How a potential on C2 polarizes the rest of the cyclopentadienyl anion

The cyclopentadienyl anion, C₅H₅⁻, is the planar ring CH–CH–CH–CH–CH, numbered 1 to 5 in that order. The ring atoms lie on a circle in the yz plane, with z pointing from its centre to C1 and numbers increasing from +z towards +y, and outside bonds are radial. Its bonds, and their symmetric copies, are C1–C2 = 1.42 and C–H = 1.09 Å. Ĥ is the Coulomb Hamiltonian of 6 π electrons (30 more are frozen) in 5 orbitals: π₁² π₂² π₃² of Hartree–Fock (RHF) in cc-pVDZ, and the 2 virtual π combinations closest to the STO-3G space. Its rounded integrals define a finite-basis problem, not the continuum one. Energies are in Eh, with totals counted from E(RHF) = −192.206 Eh. The Fock levels are π₁ −0.264, π₂ −0.056, π₃ −0.056, π₄ 0.581 and π₅ 0.581. Percentages are uncertified weights of vectors in excitations i → a of the RHF determinant (only the largest are listed).

ψ is the lowest of 28 ¹A₁ states (in C₂v), with energy E₀. Let O_b be the number of π electrons on atom b, in Löwdin-orthogonalized projections of the valence STO-3G functions. Adding −εO_a to Ĥ, where a is C2, changes ⟨O_b⟩ by εR_b to first order. Bound R_b, first when b is C4. Bounds are rounded outwards. Widths are taken from the printed bounds; other table entries, intermediate steps and diagnostics use unrounded values.

As an exception, the self-response's ratio to the uncoupled one comes from the printed numbers. Its range is rounded outwards.

R_b = 2⟨f|K⁻¹|g⟩, where K = Ĥ − E₀, and f and g are the parts of O_aψ and O_bψ orthogonal to ψ. An untimed diagonalization, then verified, supplies ψ and the gap in K ⪰ Δ for each symmetry in which f has a part:
symmetry | states | lowest state | Δ | f consists of | ‖f‖ | ‖g‖ | ⟨f, g⟩
¹A₁ | 27 | 40% π₃ → π₅ | 0.349 | 44% π₁ → π₅ and 43% π₂ → π₄ | 0.4292 | 0.3209 | −0.0957
¹B₂ | 22 | 40% π₃ → π₄ | 0.349 | 71% π₂ → π₅ and 21% π₁ → π₄ | 0.4458 | 0.5291 | 0.0813

For any x and y, with residuals r = f − Kx and s = g − Ky, J = ⟨f, y⟩ + ⟨x, s⟩ is off by ⟨r|K⁻¹|s⟩. As ‖2K⁻¹ − 1/Δ‖ ≤ 1/Δ, R_b lies in 2J + (⟨r, s⟩ ± ‖r‖‖s‖)/Δ, summed over symmetries (Barnsley–Robinson). With x = y = 0 this is (−0.09574 ± 0.4292×0.3209)/0.349 + (0.08125 ± 0.4458×0.5291)/0.349 ≈ [−1.12, 1.03]. Taking x = f/ω, with f's mean excitation energy ω = 0.499 and 0.478, and y likewise, gives −0.0938 + (−0.004480 ± 0.09668×0.06091)/0.349 + (0.006346 ± 0.09124×0.1178)/0.349 ≈ [−0.137, −0.040]. Later rows make J stationary in larger spaces: the span of O_cψ over all atoms c, or excitations of the determinant. Widths are relative to the uncertified R_b = −0.0837.
x and y | dimension | ms | 2J | centre shift | ± | R_b | relative width | R_a
x = y = 0 | 0 | 0.9 | 0 | −0.042 | 1.071 | [−1.12, 1.03] | 2570% | [0.00, 2.20]
x ∝ f, y ∝ g | 2 | 0.9 | −0.0938 | 0.0053 | 0.0477 | [−0.137, −0.040] | 116% | [1.57, 1.68]
span of all O_cψ | 4 | 1 | −0.0947 | 0.0044 | 0.0452 | [−0.136, −0.045] | 109% | [1.573, 1.670]
singles | 6 | 1 | −0.036 | −0.062 | 0.298 | [−0.40, 0.20] | 717% | [1.42, 2.03]
up to doubles | 27 | 1 | −0.066 | −0.024 | 0.15 | [−0.25, 0.06] | 370% | [1.55, 1.86]
up to triples | 43 | 2 | −0.0815 | −0.0053 | 0.0101 | [−0.097, −0.076] | 25% | [1.635, 1.657]

2J is no bound off the diagonal: it is too high in the row 'singles' and too low in 'x ∝ f, y ∝ g'. The 4 vectors made from the correlated ψ give an interval 3.4 times narrower than the 27 excitations of the determinant.

For all atoms, beside the uncertified sum over uncoupled RHF orbitals:
b | bonds from C2 | ⟨f, g⟩ | uncoupled | x ∝ f, y ∝ g | span of all O_cψ | up to triples | first of all the trial spaces to fix the sign
C2 | 0 | 0.3830 | 1.383 | [1.57, 1.68] | [1.573, 1.670] | [1.635, 1.657] | x ∝ f, y ∝ g
C1, C3 | 1 | −0.1770 | −0.557 | [−0.771, −0.675] | [−0.766, −0.675] | [−0.747, −0.726] | x ∝ f, y ∝ g
C4, C5 | 2 | −0.0145 | −0.134 | [−0.15, −0.03] | [−0.139, −0.041] | [−0.098, −0.076] | x ∝ f, y ∝ g

Alternation of the sign with the number of bonds provably fails at C4. By the best bounds on R_a, the self-response is 1.18 to 1.20 times the uncoupled one.